Bounds on ground-state correlations in the spinless model with two repulsions on the checkerboard lattice at n = 5/6

Spinless fermions move on an infinite two-dimensional lattice with sites A and B in each cell. Each cell's bonds, with the far end's cell offset in brackets, are of three types:
  α (sides): A–B, A–B(1,0), B–A(0,1), A–B(1,−1), with t = 1, V = 4
  β (diagonals): A–A(1,0), B–B(0,1), with t = 1, V = 4
  γ (farther pairs): B–B(1,0), A–A(0,1), with t = 0, V = 2
Each site has eight bonds.

  H = Σ_bonds [−t T_ij + V n_i n_j],

with T_ij = c†_i c_j + h.c. and n_i = c†_i c_i. There are n = 5/6 fermions per site, or 5/3 per cell, and e is the ground-state energy per site. What can be proved about ⟨n(A00) n(A01)⟩ and ⟨T(A00,A10)⟩ and about other local means, in any ground state averaged over the translations and point symmetries of H? Sites are named by position, so B10 is site B of cell (1,0).

Bounds and proved ranges are rounded outwards (lower ends down, upper ends up), and a tiny safety margin can shift even round values. Percentages and ratios come from the printed numbers.

The state's expectation values (moments) have the given density, and obey four more kinds of constraint. Minimizing and maximizing a mean over all symmetric moments that do so is a semidefinite program, whose dual certifies the range.

Positivity: ⟨O†O⟩ ≥ 0 for every O on one bond, and for all linear combinations of the following. Operators are taken from windows: those of radius 0 to 2, counted in bonds, around the site A00 hold 1, 9 and 25 sites. The largest supplies c_i. That of radius 1 supplies n_i; c†_i c_j; c_i c_j; ñ_i c_j; ñ_i c_l. Here a pair i, j is a bond; l is two bonds from i; ñ_i = n_i − ½. Adjoints are included. Positivity is also imposed for all O on the sites A01 B01 A02 B10 A11 B11. These involve 529 moments and give e ≥ 8.9999.

Energy: a ground state lies below every trial state. Uncorrelated sites, filled at random, have energy 175/18. A Hartree–Fock state in a tripled cell (densities that differ by up to 0.45 on equivalent sites) gives e ≤ 9.0853. Separate strips holding 17/20 of the bonds, in matrix-product states of bond dimension 20, give e ≤ 9.0951. So the moments' energy is held below 9.0853.

Stationarity: ⟨[H, O]⟩ = 0 for every number-conserving O. A search among O of low degree gave three independent equations with no new moments.

Stability: the state is a ground state of H − μN for some chemical potential μ, so ⟨O†[H − μN, O]⟩ ≥ 0. This is imposed for linear combinations of one-site operators from the window of radius 1. Since μ is unknown, they have to conserve N. For Hermitian O it is the sum rule ⟨[O, [H, O]]⟩ ≥ 0:
  O = n(A00) gives 4⟨T(A00,B00)⟩ + 2⟨T(A00,A10)⟩ ≥ 0.

The table has the proved ranges as constraints are added, and then as some are weakened again.
constraints | ⟨n(A00) n(A01)⟩ | ⟨T(A00,A10)⟩ | seconds
single bonds and energy | 0.6666 to 0.8334 | −0.334 to 0.334 | <0.1
positivity and energy | 0.6666 to 0.7094 | −0.196 to 0.314 | 3
+ stationarity | 0.6666 to 0.7094 | −0.191 to 0.314 | 3
+ stability | 0.6666 to 0.7094 | −0.191 to 0.314 | 3
no energy ceiling | 0.6666 to 0.8334 | −0.246 to 0.334 | 3
no energy ceiling and no stability | 0.6666 to 0.8334 | −0.334 to 0.334 | 2
For ⟨n(A00) n(A01)⟩, stationarity leaves the range as it is. With no ceiling it is 3.9 times as wide. For ⟨T(A00,A10)⟩, stationarity narrows the range hardly at all. With no ceiling it is 1.1 times as wide, and there stability cuts 13% of the range.

With all constraints, the proved ranges are these, beside uncertified values.
mean | bonds apart | proved range | best trial state
⟨T(A00,A10)⟩ | 1 | −0.191 to 0.314 | 0.042
⟨T(A00,B00)⟩ | 1 | −0.003 to 0.258 | 0.125
⟨T(A00,A01)⟩ | 1 | −0.271 to 0.216 | −0.057
⟨T(B00,A10)⟩ | 2 | −0.154 to 0.101 | −0.011
⟨T(A00,A02)⟩ | 2 | −0.315 to 0.330 | 0.007
⟨T(A01,A10)⟩ | 2 | −0.226 to 0.192 | −0.024
⟨T(A00,A20)⟩ | 2 | −0.323 to 0.280 | −0.006
⟨n(A00) n(A01)⟩ | 1 | 0.6666 to 0.7094 | 0.6709
⟨n(A00) n(B00)⟩ | 1 | 0.666 to 0.678 | 0.669
⟨n(A00) n(A10)⟩ | 1 | 0.666 to 0.683 | 0.671
⟨n(A01) n(A10)⟩ | 2 | 0.666 to 0.784 | 0.704
⟨n(A00) n(A20)⟩ | 2 | 0.666 to 0.814 | 0.673
⟨n(B00) n(A10)⟩ | 2 | 0.666 to 0.749 | 0.706
⟨n(A00) n(A02)⟩ | 2 | 0.666 to 0.823 | 0.673

The energy itself is known to 13% of the 0.6369 gained over the uncorrelated sites: 8.9999 ≤ e ≤ 9.0853.